Frustrated array of π junctions on the honeycomb lattice with second neighbours: moment bootstrap

On the infinite honeycomb lattice with second neighbours (short bonds to first and long bonds to second neighbours), each site has a phase θ and an integer charge n = −i∂/∂θ. A site has 3 short bonds and 6 long bonds. With θ_ij = θ_i − θ_j,
H = ½ Σ n_i² + (2/3) Σ_short cos θ_ij + (1/6) Σ_long cos θ_ij.
Bound the ground-state energy per site, e.

Bounds and proved ranges are rounded outwards (lower ends down, upper ends up). Gaps come from the rounded bounds.

A first lower bound is an uncertainty relation. Let C + iS = −(2/3) Σ_short exp i(θ − θ_j) − (1/6) Σ_long exp i(θ − θ_j) around a site, so that C² + S² ≤ 9. For A = n − i(1/3)S, A†A ≥ 0 reads n² ≥ (1/3)C − (1/9)S². A site's energy is at least ½n² − ½C ≥ (1/18)C² − (1/3)C − 1/2, so e ≥ −1.

Trial states give the upper bounds −0.113 from a mean-field product with |⟨exp iθ⟩| = 0.71; −0.143 from a product of clusters of 4 sites.

The bootstrap works with the moments of a large periodic lattice's ground state, which stays a ground state when averaged over the space group, complex conjugation, the global phase and (θ, n) → (−θ, −n). Let 1 be a neighbour of site 0 across a short bond and 2 be a neighbour across a long bond, with a prime for another such neighbour, and average over the choices. Products are Weyl-ordered. Then
e = ½⟨n²⟩ + ⟨cos(θ₀ − θ₁)⟩ + ½⟨cos(θ₀ − θ₂)⟩.
Minimizing this under constraints that the ground state obeys gives a lower bound. For any operators O, the matrix ⟨O†O′⟩ is positive (positivity), and ⟨[H, O]⟩ = 0 (stationarity). As no O can lower the energy, the matrix G(O, O′) = ½⟨O†[H, O′] + O′†[H, O]⟩ is positive too (stability). For example,
⟨[H, n₀ exp i(θ₀ − θ₁)]⟩ = 1/3 + (2/3)⟨cos(θ₁ − θ₁′)⟩ + ½⟨cos(θ₁ − θ₂)⟩ − ⟨n₀n₁ cos(θ₀ − θ₁)⟩ + ⟨n₀² cos(θ₀ − θ₁)⟩ − (1/3)⟨cos(2θ₀ − 2θ₁)⟩ − (2/3)⟨cos(2θ₀ − θ₁ − θ₁′)⟩ − ½⟨cos(2θ₀ − θ₁ − θ₂)⟩ = 0
⟨[H, n₀ exp i(θ₀ − θ₂)]⟩ = 1/12 + ⟨cos(θ₁ − θ₂)⟩ + (5/12)⟨cos(θ₂ − θ₂′)⟩ − ⟨n₀n₂ cos(θ₀ − θ₂)⟩ + ⟨n₀² cos(θ₀ − θ₂)⟩ − (1/12)⟨cos(2θ₀ − 2θ₂)⟩ − ⟨cos(2θ₀ − θ₁ − θ₂)⟩ − (5/12)⟨cos(2θ₀ − θ₂ − θ₂′)⟩ = 0
G(n, n) = −⟨cos(θ₀ − θ₁)⟩ − ½⟨cos(θ₀ − θ₂)⟩
G(exp(iθ), exp(iθ)) = 1/2
G(n exp(iθ), n exp(iθ)) = 1/8 + (3/2)⟨n²⟩ − ⟨cos(θ₀ − θ₁)⟩ − ½⟨cos(θ₀ − θ₂)⟩
G(exp(iθ), n exp(iθ)) = 1/4 + ⟨n²⟩

The first rung is positivity for the operators 1, n₀, and n_j and exp ±iθ_0j for the 9 neighbours j of site 0. Later rungs add stationarity and stability, which grow with the moments in use, and these groups of operators (not counting any that the first rung has):
phases (10 operators): exp iθ within one step
doubles (18 operators): exp 2iθ_ij on bonds at site 0
kicks (56 operators): exp iθ_i times 1, n_i, n_j or exp iθ_ij on the same bonds
currents (36 operators): n_i exp ±iθ_ij there
Each dual certificate is checked in interval arithmetic. Its residual is controlled by a priori bounds from ⟨n²⟩ ≤ 3.1, which holds because e is at most the energy of n = 0.

Each row keeps the earlier constraints. Where there was a choice, the first column shows the gap that each candidate would leave, and the best was taken. Gaps to −0.143 are relative to the best trial state's gain over the state n = 0, which is 0.143.
gap if added | added | moments | largest matrix | e ≥ | gap | seconds (other candidates excluded)
– | first rung | 23 | 29 | −0.300 | 110% | 0.03
phases 110%, doubles 110%, kicks 78%, currents 78%, stationarity 110%, stability 110% | kicks | 90 | 56 | −0.254 | 78% | 0.08
phases 78%, doubles 78%, currents 77%, stationarity 77%, stability 77% | stationarity | 90 | 56 | −0.253 | 77% | 0.09
phases 77%, doubles 77%, currents 77%, stability 76% | stability | 573 | 56 | −0.252 | 76% | 1
phases 76%, doubles 76%, currents 71% | currents | 573 | 65 | −0.245 | 71% | 2
phases 71%, doubles 70% | doubles | 819 | 83 | −0.243 | 70% | 3
– | phases | 819 | 83 | −0.243 | 70% | 4
The last rung has 88 stationarity equations. Its gap is 76% without currents, 76% without stability, 72% without stationarity, 71% without doubles and still 70% without kicks or without phases.

Some optimal moments of the first and last rungs follow. They are uncertified, and quantities at an optimum use their unrounded values. Extremizing a moment on the last rung, with the energy held below the best trial state's, proves a range for it. A dash marks a first-rung moment that isn't in e.
moment | first rung | last rung | proved range
⟨n²⟩ | 0.17 | 0.25 | 0.11 to 0.55
⟨cos(θ₀ − θ₁)⟩ | −0.29 | −0.35 | −0.58 to −0.11
⟨cos(θ₀ − θ₂)⟩ | −0.19 | −0.04 | −0.26 to 0.47
⟨n₀n₁⟩ | – | −0.08 | −0.26 to 0.16
⟨cos(2θ₀ − 2θ₁)⟩ | – | 0.12 | −0.17 to 0.24
At the last optimum, G(exp(iθ), n exp(iθ))² ≤ G(exp(iθ), exp(iθ)) G(n exp(iθ), n exp(iθ)) reads 0.500² ≤ 0.500 × 0.869. In all, −0.243 ≤ e ≤ −0.143. Fitted to the last rung's moments, the operator A ≈ n₀ + 0.47i Σ_short sin θ_0j + 0.077i Σ_long sin θ_0j + 0.019i Σ_short sin 2θ_0j − 0.0085i Σ_long sin 2θ_0j has ⟨A†A⟩ = 0.00026 before rounding, against 0.25 for its first term alone, so its square is a nearly tight constraint.

With kicks, stationarity, stability, currents and doubles added, at other Josephson couplings:
factor | e ≥ | trial state's e | ⟨n²⟩
1/4 | −0.022 | −0.009 | 0.024 to 0.098
1/2 | −0.079 | −0.036 | 0.05 to 0.28
2 | −0.65 | −0.49 | 0.25 to 0.75
4 | −1.57 | −1.34 | 0.50 to 1.04